A Delsarte–Yudin test of a Reed–Solomon code of length 7 and dimension 3 over GF(7) as a ground state of 1/(r² + 1) on S⁴¹

N = 343 classical particles lie on the unit sphere in ℝ⁴², and r is the chord between two. The energy E sums 1/(r² + 1) over all 58653 pairs, and E₀ is its minimum. The candidate is the values of all polynomials of degree below 3 over GF(7) at 7 fixed points, with each symbol replaced by a vertex of a regular simplex in ℝ⁶ centred at 0 and the whole vector normalized.

Bounds are rounded outwards (lower ones down, upper ones up). Unlike other decimals, differences from a bound (also as percentages) use its printed value, and shares of the slack are rounded so that they add up.

Words that differ in w places have the inner product 1 − (1/6)w. Any 3 symbols determine a word, so inclusion–exclusion counts its partners as 126 at w = 5, 84 at w = 6, 132 at w = 7.

With t = x·y = 1 − r²/2, a pair has f(t) = 1/(3 − 2t). The zonal polynomials of S⁴¹ are P₁ = t, P₂ = (42t² − 1)/41, P₃ = (44t³ − 3t)/41, P₄ = (2024t⁴ − 264t² + 3)/1763, P₅ = (2208t⁵ − 460t³ + 15t)/1763, … Decimals are calculated from unrounded values, and then rounded.
t | partners n | f | P₂ | P₃ | P₄ | P₅
−1/6 | 132 | 3/10 | 1/246 | 8/1107 | −449/285606 | −53/142803
0 | 84 | 1/3 | −1/41 | 0 | 3/1763 | 0
1/6 | 126 | 3/8 | 1/246 | −8/1107 | −449/285606 | 53/142803
So E/N = ½ Σ n f = 2297/40. The candidate's structure factors S_k = 1 + Σ n P_k are S₁ = 0, S₂ = 0, S₃ = 385/369, S₄ = 35098/47601, S₅ = 47495/47601, so it's a 2-design. Any configuration's S_k are sums of squares, and for h = Σ c_k P_k,
2E/N = 343c₀ − h(1) + Σ n (f − h) + Σ_(k≥1) c_k S_k.
A bound needs h ≤ f and c₁, c₂, … ≥ 0.

Interpolating f at its own −1/6, −1/6, 0, 0, 1/6, 1/6 gives Newton coefficients 3/10, 9/50, 3/25, 2/25, 3/50, 9/200, and h = 278/825 + 0.2292887 P₁ + (451/2944) P₂ + (7093/70400) P₃ + (47601/809600) P₄ + (5289/147200) P₅. It proves E₀/N ≥ 57.3328, and misses the candidate by (c₃S₃ + c₄S₄ + c₅S₅)/2 ≈ 0.0922.

In an ideal 3-design, the 342 partners would have Σt = −1, Σt² = 43/6, Σt³ = −1. Gauss quadrature puts them at the roots of 1800t² + 246t − 37, that is at −0.2272, 0.0905, with weights 100.58, 241.42. Let h touch f nearby. The divided differences of f at −2/9, −2/9, 1/10, 1/10 are
order 0: 9/31, 9/31, 5/14, 5/14
order 1: 162/961, 45/217, 25/98
order 2: 810/6727, 225/1519
order 3: 4050/47089
Newton's products expand as
t + 2/9 = 2/9 + P₁
(t + 2/9)² = 83/1134 + (4/9) P₁ + (41/42) P₂
(t + 2/9)²(t − 1/10) = 37/11340 + (1303/17820) P₁ + (1271/3780) P₂ + (41/44) P₃
So h = 222085/659246 + 0.2283789 P₁ + (96555/659246) P₂ + (83025/1035958) P₃. The slack f − h = (4050/47089)(t + 2/9)²(t − 1/10)²/(3/2 − t) is nonnegative on [−1, 1). Hence E₀/N ≥ (343c₀ − h(1))/2 = (343 × 222085/659246 − 37288/47089)/2, and
57.3785 ≤ E₀/N ≤ 57.4250.

These bounds differ by 0.0465, which is 24% of the 0.197 saved over random positions. Of the slack, 1.6% comes from t = −1/6, 2.6% from t = 0, 5.9% from t = 1/6 and 89.9% from S₃.

Lower degrees give 56.88 (degree 1, contacts at −0.003) and 57.21 (degree 2, contacts at −1, 0.018).